Relaxation rate of a facilitated spin chain with additive rates

In equilibrium the sites of an infinite chain independently hold 0 or 1, with probabilities 1/5 and 4/5. Site i is redrawn at a rate equal to the number of the sets {i − 1}, {i + 2} and {i + 1, i + 3} that hold only 1's. Bound the generator's gap Δ.

All bounds are rounded outwards (lower ones down, upper ones up). The percentage width comes from the printed bounds.

Minus the generator is H = Σhᵢ, where hᵢ = g(1 − average over site i), and the rate g depends on the context, which is written with a dot for that site. A site with 111 on its right is always mobile, so that string can spread to free any site, and only constants are invariant.

On 2 free sites (in parentheses) between fixed ones, the slowest blocks of H are
0(00,01,10,11)010 (and 1 more with this spectrum): [[4,−4,0,0], [−1,5,0,−4], [0,0,8,−8], [0,−1,−2,3]]/5, characteristic polynomial x(25x³ − 100x² + 119x − 40), eigenvalues 0, 0.571, 1.34, 2.09
0(00,01,10,11)100 (and 2 more with this spectrum): [[4,0,−4,0], [0,4,0,−4], [−1,0,5,−4], [0,−1,−1,2]]/5, characteristic polynomial x(x − 1)(5x² − 10x + 4), eigenvalues 0, (5 − √5)/5, 1, (5 + √5)/5
0(00,01,10,11)101: [[8,−4,−4,0], [−1,5,0,−4], [−1,0,9,−8], [0,−1,−2,3]]/5, characteristic polynomial x(x − 1)(5x² − 20x + 19), eigenvalues 0, 1, (10 − √5)/5, (10 + √5)/5
0(10,11)000 (and 1 more with this spectrum): [[4,−4], [−1,1]]/5, eigenvalues 0, 1
1(00,01,10,11)100: [[8,0,−8,0], [0,8,0,−8], [−2,0,6,−4], [0,−2,−1,3]]/5, characteristic polynomial x(x − 2)(5x² − 15x + 8), eigenvalues 0, (15 − √65)/10, 2, (15 + √65)/10

On 3 free sites, the slowest blocks of H are
0(001,010,011,100,101,110,111)000 (and 1 more with this spectrum): [[4,0,0,0,−4,0,0], [0,4,−4,0,0,0,0], [0,−1,5,0,0,0,−4], [0,0,0,4,0,−4,0], [−1,0,0,0,5,0,−4], [0,0,0,−1,0,5,−4], [0,0,−1,0,−1,−1,3]]/5, characteristic polynomial x(25x² − 45x + 16)²(25x² − 60x + 31), eigenvalues 0, (9 − √17)/10 (×2), (6 − √5)/5, (9 + √17)/10 (×2), (6 + √5)/5
1(000,001,010,011,100,101,110,111)000 (and 1 more with this spectrum): [[4,0,0,0,−4,0,0,0], [0,8,0,0,0,−8,0,0], [0,0,8,−4,0,0,−4,0], [0,0,−1,9,0,0,0,−8], [−1,0,0,0,5,0,−4,0], [0,−2,0,0,0,6,0,−4], [0,0,−1,0,−1,0,6,−4], [0,0,0,−2,0,−1,−1,4]]/5, eigenvalues 0, 0.415, 0.664, 1.04, 1.42, …

Upper bounds. A test function Σₓe^(ikx)uₓ gives Δ ≤ f/S, its Dirichlet form over its variance, per site. Below, [w] is 1 where the string w occurs and 0 elsewhere. For u = [000000] at k = 0, f sums probability × rate × |change|² over one direction of each move that contributes: 00000(1→0)01 16/390625 × 1/5 × 4; 00000(1→0)101 64/1953125 × 1/5 × 1; 00000(1→0)110 64/1953125 × 1/5 × 1; 00000(1→0)111 256/1953125 × 2/5 × 1; 10000(1→0)01 64/390625 × 1/5 × 1; 1(1→0)00000 16/78125 × 1/5 × 1. S is the Fourier sum of the covariances at all distances, and both come from unrounded values. The best few distinct bounds from each length of string, with k the best multiple of π/2 or π/3 for each u:
u | mean | covariance at distance 0, 1, … | k | S | f | Δ ≤
[0] | 1/5 | 4/25 | 0 | 4/25 | 224/625 | 56/25
[00] | 1/25 | 24/625, 4/625 | 0 | 32/625 | 336/3125 | 21/10
[01] | 4/25 | 84/625, −16/625 | π | 116/625 | 272/625 | 68/29
[000] | 1/125 | 124/15625, 24/15625, 4/15625 | 0 | 36/3125 | 336/15625 | 28/15
[101] | 16/125 | 0.112, −256/15625, 64/15625 | π | 2384/15625 | 5584/15625 | 349/149
[0000] | 1/625 | 0.00160, 0.000317, 24/390625, 4/390625 | 0 | 928/390625 | 336/78125 | 105/58
[00000] | 1/3125 | 0.000320, 0.0000639, 0.0000127, 2.46×10⁻⁶, … | 0 | 4676/9765625 | 336/390625 | 300/167
[000000] | 1/15625 | 0.0000640, 0.0000128, 2.56×10⁻⁶, 5.08×10⁻⁷, … | 0 | 23424/244140625 | 336/1953125 | 875/488
Optimizing u on 2, 3, 7, 9 sites (2, 4, 64, 256 parameters, 0.5 s) gives Δ ≤ 1.90, 1.64, 1.29, 1.23 at k = 0.

Lower bounds. Let εₘ be the least nonzero level of m consecutive terms with the worst fixed boundary. Terms more than 3 apart commute, so their products are ≥ 0, and ‖h‖ ≤ 3. Squaring the block and adding its translates, as Knabe did, then gives Δ ≥ (mεₘ − 3² × 3)/(m − 3), which no length below makes positive. More flexibly, a semidefinite program makes Σᵢⱼhᵢhⱼ/(m − |i − j|) − γΣhᵢ/m + Y⊗1 − 1⊗Y ≥ 0 on the block, where Y acts on the excited states of m − 1 terms, within each class of strings that they connect. Over all translates Y cancels and only distant products are missing, so H² ≥ γH and Δ ≥ γ.
m | largest matrix | εₘ ≥ | that boundary | unknowns in Y | γ | seconds
4 | 16 | 0.3543 | 1…000 | 434 | 0.236 | 0.2
5 | 32 | 0.3201 | 1…000 | 1890 | 0.237 | 2
6 | 64 | 0.2990 | 1…000 | 7874 | 0.237 | 71
7 | 128 | 0.2851 | 1…000 | – | not run | 0.09
8 | 256 | 0.2754 | 1…000 | – | not run | 0.5

What mattered at m = 5. Each version of that inequality is limited by a worst block state (uncertified), whose products at distance 0, 1, … add up to about the best γ, in units of its energy. With Y = 0 it has 9, 26, 32, 25, 8% of its energy on successive terms (averaged over degenerate states), whereas Y forces equal shares.
version | % of its energy in the leading contexts | products by distance | γ
Y = 0 | 1·000: 93, 1·001: 4, 1·100: 3, the rest: <1 | 1.002, −0.871, 0.025, 0.001, ≈0 | 0.158
no products beyond distance 3 | 1·000: 98, 1·100: 2, the rest: <1 | 1.001, −0.789, 0.023, 0.002 | 0.236
full | 1·000: 98, 1·100: 2, the rest: <1 | 1.001, −0.789, 0.023, 0.002, 0.0001 | 0.237

So 0.237 ≤ Δ ≤ 1.23, a width of 81% of the upper bound.